Second-order bounds on the π population of N5 in 1,2,4,5-tetrazine

1,2,4,5-Tetrazine, C₂H₂N₄, is the planar ring N–N–CH–N–N–CH, numbered 1 to 6 in that order. The ring atoms lie on a circle in the yz plane, with z pointing from its centre to the middle of N1–N2 and numbers increasing from +z towards +y, and outside bonds are radial. Its bonds, and their symmetric copies, are N1–N2 = 1.31, N2–C3 = 1.33 and C–H = 1.09 Å. Ĥ is the Coulomb Hamiltonian of 6 π electrons (36 more are frozen) in 6 orbitals: π₁² π₂² π₃² of Hartree–Fock (RHF) in cc-pVDZ, and the 3 virtual π combinations closest to the STO-3G space. Its rounded integrals define a finite-basis problem, not the continuum one. Energies are in Eh, with totals counted from E(RHF) = −294.611 Eh. The Fock levels are π₁ −0.645, π₂ −0.489, π₃ −0.436 (31% each on C3 and C6), π₄ 0.112, π₅ 0.164 (35% each on C3 and C6) and π₆ 0.373 (19% each on C3 and C6). Percentages are uncertified weights of orbitals on atoms and, below, of vectors in excitations i → a of the RHF determinant (only the largest are listed).

ψ is the lowest of 52 ¹Ag states (in D₂h), and A is the π population of N5, the number of electrons in its atomic orbital, averaged over its D₂h images. Operators are projected on these states. Atomic orbitals are the valence STO-3G functions, projected on the active orbitals and Löwdin-orthogonalized. Enclose ⟨A⟩ in ψ with a width quadratic in the error of the trial states φ: Ritz vectors in the Hartree–Fock determinant's Krylov spaces. A sharp floor under the second level may be used. Bounds are rounded outwards. Widths are taken from the printed bounds; other table entries, intermediate steps and diagnostics use unrounded values.

As exceptions, shares of the width and ratios quoted in the text come from the printed numbers. The bound s on the sine of φ's angle to ψ is rounded up.

The one-electron matrix of A has the rounded eigenvalues 0 (×2), 0.25 (×4). Filling the unrounded ones from either end with 3 pairs gives A₋ = 0.5 ≤ A ≤ A₊ = 1.5. The second ¹Ag level (25% π₃ → π₆), rounded down, is β = 0.292. A verified Cholesky factorization of Ĥ − β plus a rank-one term proves that only ψ lies below it (this step needs the whole matrix, and is not timed below). Let E and a be the means in φ, r = (Ĥ − E)φ, σ = ‖r‖ and f = (A − a)φ. By Temple and Eckart, the sine of φ's angle to ψ is at most s = σ/√(σ² + (β − E)²).

For x ⊥ φ, subtracting [Ĥ, |x⟩⟨φ| − |φ⟩⟨x|] from A leaves ⟨A⟩ unchanged since ψ is an eigenstate (the hypervirial theorem). In φ, the mean becomes a′ = a − 2⟨r, x⟩ and the spread ρ = ‖f − Kx‖, where K is Ĥ − E projected off φ. Splitting ψ along and across φ then puts ⟨A⟩ between a′ ∓ 2sρ + s²(A∓ − a′ ∓ 2σ‖x‖), and solving Kx ≈ f removes the term linear in s.

Krylov 6 has E = −0.0891 and σ = 0.002777, so s = 0.002777/√(0.002777² + 0.3811²) ≈ 0.00729. It has a = 1.0326872, ‖f‖ = 0.2019 and ⟨r, f⟩ = 0.000191. On f, K has mean 0.59266 and root mean square 0.59730, so the best multiple is x = (0.59266/0.59730²) f = 1.66 f, with ρ = 0.2019×√(1 − (0.59266/0.59730)²) ≈ 0.0251. With x minimizing ρ among m vectors f, Kf, …:
m | ms | ρ | ‖x‖ | a′ | 2sρ | lower | upper
0 | – | 0.202 | 0 | 1.0326872 | 0.00294 | 1.0297 | 1.0357
1 | 1 | 0.0251 | 0.335 | 1.0320533 | 0.000366 | 1.03165 | 1.03245
2 | 3 | 0.00746 | 0.344 | 1.0319880 | 0.000109 | 1.03185 | 1.03213
4 | 5 | 0.00130 | 0.346 | 1.0319798 | 1.90×10⁻⁵ | 1.031932 | 1.032024
8 | 6 | 8.85×10⁻⁵ | 0.346 | 1.0319854 | 1.29×10⁻⁶ | 1.031955 | 1.032012

At m = 8 the bounds are 1.0319854 − 1.29×10⁻⁶ − 5.31×10⁻⁵×(0.532 + 0.0019) and 1.0319854 + 1.29×10⁻⁶ + 5.31×10⁻⁵×(0.468 + 0.0019). The two terms in ρ are then 4.5% of the width, against 98% at m = 0. The last x is 48% π₃ → π₆ and 42% π₁ → π₅, and its largest contributions to a′ − a are −0.00064 (π₁ → π₅) and −7.1×10⁻⁵ (π₃² → π₄²).

Diagonalization gives 1.0319853, from which these errors are counted. Each row uses the first m within 15% of its best width, and the last column divides its width by 0.00501, the distance from RHF's 1.03700 to the uncertified true 1.03199 (A₋ or A₊ marks a bound no better than that):
φ | dimension | σ | s | error of a | of the last a′ | width at m = 0 | m used | lower | upper | relative width
RHF | 1 | 0.263 | 0.669 | 0.0050 | −0.00016 | 1.0 | 2 | 0.65 | 1.39 | 150
Krylov 2 | 2 | 0.117 | 0.306 | 0.0043 | 0.00041 | 0.36 | 4 | 0.97 | 1.09 | 24
Krylov 4 | 4 | 0.0266 | 0.0699 | 0.0019 | −2.3×10⁻⁵ | 0.062 | 4 | 1.0290 | 1.0347 | 1.1
Krylov 6 | 6 | 0.00278 | 0.00729 | 0.00070 | 2.2×10⁻⁷ | 0.0060 | 8 | 1.031955 | 1.032012 | 0.011
Krylov 8 | 8 | 0.000597 | 0.00157 | 8.1×10⁻⁵ | 2.5×10⁻⁸ | 0.0013 | 16 | 1.0319840 | 1.0319865 | 0.00050

From Krylov 2 to Krylov 8, s falls 190-fold, the plain width 280-fold and the corrected one 48000-fold. The RHF value, 1.03700079, is first excluded by Krylov 4, and Krylov 8 proves that correlation in this space lowers ⟨A⟩ by 0.0050142 to 0.0050168. Of the uncertified shift, −0.00501, changes of occupation (chiefly π₁ −0.045, π₂ −0.111, π₃ −0.092, π₄ +0.116 and π₅ +0.089) supply −0.00179. The other −0.00322 is off-diagonal, A_pq times the density matrix, with its largest term from π₁–π₅ (2×0.114×(−0.0148) ≈ −0.0034).